A sum of squares for the Hubbard model on a square pyramid

The operator cᵢσ removes an electron of spin σ, with nᵢσ = c†ᵢσcᵢσ and nᵢ = nᵢ↑ + nᵢ↓. Summing over both spins, over all sites and over the bonds 1–2, 1–4, 1–5, 2–3, 2–5, 3–4, 3–5, 4–5, H = −Σ t(c†ᵢσcⱼσ + h.c.) + Σ U nᵢ↑nᵢ↓. There are N particles. Enclose the lowest eigenvalue E₀ for
  (a) t = 1 on 1–5, 3–5 and 3 elsewhere; U = 4; N = 2
  (b) t = −1 on 1–2, 1–4, 2–3, 3–4 and 1 elsewhere; U = 2; N = 4

(a) The aim is to write the energy as a constant plus squares A†A, whose means cannot be negative. H is unchanged by complex conjugation, ↑ ↔ ↓ and the site permutations (1 3) and (2 4). Average the ground state over the group that these generate, and write ≃ between operators that then have equal means. Then H ≃ −48c†₁↑c₂↑ − 8c†₁↑c₅↑ − 24c†₂↑c₅↑ + 8n₁↑n₁↓ + 8n₂↑n₂↓ + 4n₅↑n₅↓. Take
  A₁ = n₃↑ − c†₃↑c₅↑ (a G condition, as squares of one-body operators are called)
    A₁†A₁ = n₃↑ + n₅↑ − n₃↑n₅↑ − (c†₃↑c₅↑ + h.c.) ≃ n₁↑ + n₅↑ − 2c†₁↑c₅↑ − n₁↑n₅↑
  A₂ = 6n₃↓ − 5c†₃↓c₄↓ (a G condition)
    A₂†A₂ = 36n₃↓ + 25n₄↓ − 25n₃↓n₄↓ − (30c†₃↓c₄↓ + h.c.) ≃ 36n₁↑ + 25n₂↑ − 60c†₁↑c₂↑ − 25n₁↑n₂↑
  A₃ = n₂↑ − c†₂↑c₅↑ (a G condition)
    A₃†A₃ = n₂↑ + n₅↑ − n₂↑n₅↑ − (c†₂↑c₅↑ + h.c.) ≃ n₂↑ + n₅↑ − 2c†₂↑c₅↑ − n₂↑n₅↑
  (Σn − 2) ≃ −2 + 4n₁↑ + 4n₂↑ + 2n₅↑, whose mean is 0
Let W = 20A₁†A₁ + 4A₂†A₂ + 60A₃†A₃ − 41(Σn − 2), and compare it with the energy term by term:
operator | coefficient in W | in 5H
c†₁↑c₂↑ | 4·(−60) = −240 | −240
c†₁↑c₅↑ | 20·(−2) = −40 | −40
c†₂↑c₅↑ | 60·(−2) = −120 | −120
n₁↑n₁↓ | 0 | 40
n₂↑n₂↓ | 0 | 40
n₅↑n₅↓ | 0 | 20
n₁↑ | 20 + 4·36 − 41·4 = 0 | 0
n₅↑ | 20 + 60 − 41·2 = −2 | 0
n₁↑n₅↑ | 20·(−1) = −20 | 0
n₂↑ | 4·25 + 60 − 41·4 = −4 | 0
n₁↑n₂↑ | 4·(−25) = −100 | 0
n₂↑n₅↑ | 60·(−1) = −60 | 0
1 | −41·(−2) = 82 | 0
So 5H ≃ W − 82 + 4n₂↑ + 2n₅↑ + 40n₁↑n₁↓ + 100n₁↑n₂↑ + 20n₁↑n₅↑ + 40n₂↑n₂↓ + 60n₂↑n₅↑ + 20n₅↑n₅↓. As ⟨W⟩ ≥ 0 and products of n's have means in [0, 1] and the other terms in [−½, ½], E₀ ≥ −82/5 = −16.4.

For an upper bound, fill the orbital (1, 1, 1, 1, 1) with both spins. Then γᵢⱼ = ⟨c†ᵢcⱼ⟩ for one spin is the sum of vᵢvⱼ/|v|² over the orbitals v, so γ₁₁ = γ₂₂ = γ₃₃ = γ₄₄ = γ₅₅ = γ₁₂ = γ₁₄ = γ₁₅ = γ₂₃ = γ₂₅ = γ₃₄ = γ₃₅ = γ₄₅ = 1/5. By Wick's theorem, ⟨nᵢnⱼ⟩ = γᵢᵢγⱼⱼ − γᵢⱼ², without the last term for opposite spins, so ⟨n₁↑n₁↓⟩ = ⟨n₂↑n₂↓⟩ = ⟨n₃↑n₃↓⟩ = ⟨n₄↑n₄↓⟩ = ⟨n₅↑n₅↓⟩ = 1/25. This gives −80·(1/5) = −16 from the hopping and 20·(1/25) = 4/5 from the interaction. So ⟨H⟩ = −76/5 = −15.2.

Hence −16.4 ≤ E₀ ≤ −15.2, a gap of 7.5% of the energy that the trial state gains by hopping (16). Numerically (uncertified) E₀ ≈ −15.4238, so the lower bound has 81% of the slack. Of the unrounded lower bound's slack in the ground state, in shares rounded to add up, the squares in turn hold 2%, 7%, 4%, and the leftover terms 87%.

(b) H is unchanged by complex conjugation, ↑ ↔ ↓ and the site permutations (1 2 3 4) and (1 3). Average the ground state over the group that these generate, and write ≃ between operators that then have equal means. Then H ≃ 16c†₁↑c₂↑ − 16c†₁↑c₅↑ + 8n₁↑n₁↓ + 2n₅↑n₅↓. Take
  A₁ = c₁↑ + c₂↑ + c₃↑ + c₄↑ − 2c₅↑
    A₁†A₁ = n₁↑ + n₂↑ + n₃↑ + n₄↑ + 4n₅↑ + (c†₁↑c₂↑ + c†₁↑c₃↑ + c†₁↑c₄↑ − 2c†₁↑c₅↑ + c†₂↑c₃↑ + c†₂↑c₄↑ − 2c†₂↑c₅↑ + c†₃↑c₄↑ − 2c†₃↑c₅↑ − 2c†₄↑c₅↑ + h.c.) ≃ 4n₁↑ + 4n₅↑ + 8c†₁↑c₂↑ + 4c†₁↑c₃↑ − 16c†₁↑c₅↑
  A₂ = c†₁↑ − c†₂↑ + c†₃↑ − c†₄↑
    A₂†A₂ = 4 − n₁↑ − n₂↑ − n₃↑ − n₄↑ + (c†₁↑c₂↑ − c†₁↑c₃↑ + c†₁↑c₄↑ + c†₂↑c₃↑ − c†₂↑c₄↑ + c†₃↑c₄↑ + h.c.) ≃ 4 − 4n₁↑ + 8c†₁↑c₂↑ − 4c†₁↑c₃↑
  A₃ = n₄↑n₄↓
    A₃² = n₄↑n₄↓ ≃ n₁↑n₁↓
  A₄ = c†₅↑c†₅↓ (a Q condition, as squares of pairs c†c† are called)
    A₄†A₄ = 1 − n₅↑ − n₅↓ + n₅↑n₅↓ ≃ 1 − 2n₅↑ + n₅↑n₅↓
Let W = A₁†A₁ + A₂†A₂ + 8A₃² + 2A₄†A₄:
operator | in W | in H
c†₁↑c₂↑ | 8 + 8 = 16 | 16
c†₁↑c₅↑ | −16 | −16
n₁↑n₁↓ | 8 | 8
n₅↑n₅↓ | 2 | 2
n₁↑ | 4 − 4 = 0 | 0
c†₁↑c₃↑ | 4 − 4 = 0 | 0
n₅↑ | 4 + 2·(−2) = 0 | 0
1 | 4 + 2 = 6 | 0
So H ≃ W − 6. As ⟨W⟩ ≥ 0, E₀ ≥ −6.

For an upper bound, fill the orthogonal orbitals (4, −1, 4, −1, 4) and (−1, 4, −1, 4, 4) with both spins. Then γ₁₁ = γ₂₂ = γ₃₃ = γ₄₄ = 17/50, γ₅₅ = 16/25, γ₁₂ = γ₁₄ = γ₂₃ = γ₃₄ = −4/25, γ₁₅ = γ₂₅ = γ₃₅ = γ₄₅ = 6/25. By Wick's theorem, ⟨n₁↑n₁↓⟩ = ⟨n₂↑n₂↓⟩ = ⟨n₃↑n₃↓⟩ = ⟨n₄↑n₄↓⟩ = 289/2500, ⟨n₅↑n₅↓⟩ = 256/625. This gives 16·(−4/25) − 16·(6/25) = −32/5 from the hopping and 8·(289/2500) + 2·(256/625) = 218/125 from the interaction. So ⟨H⟩ = −4.656.

Hence −6 ≤ E₀ ≤ −4.656, a gap of 21% of the energy that the trial state gains by hopping (6.4). Numerically E₀ ≈ −4.9540, so the lower bound has 78% of the slack. The squares hold 18%, 17%, 43%, 22%.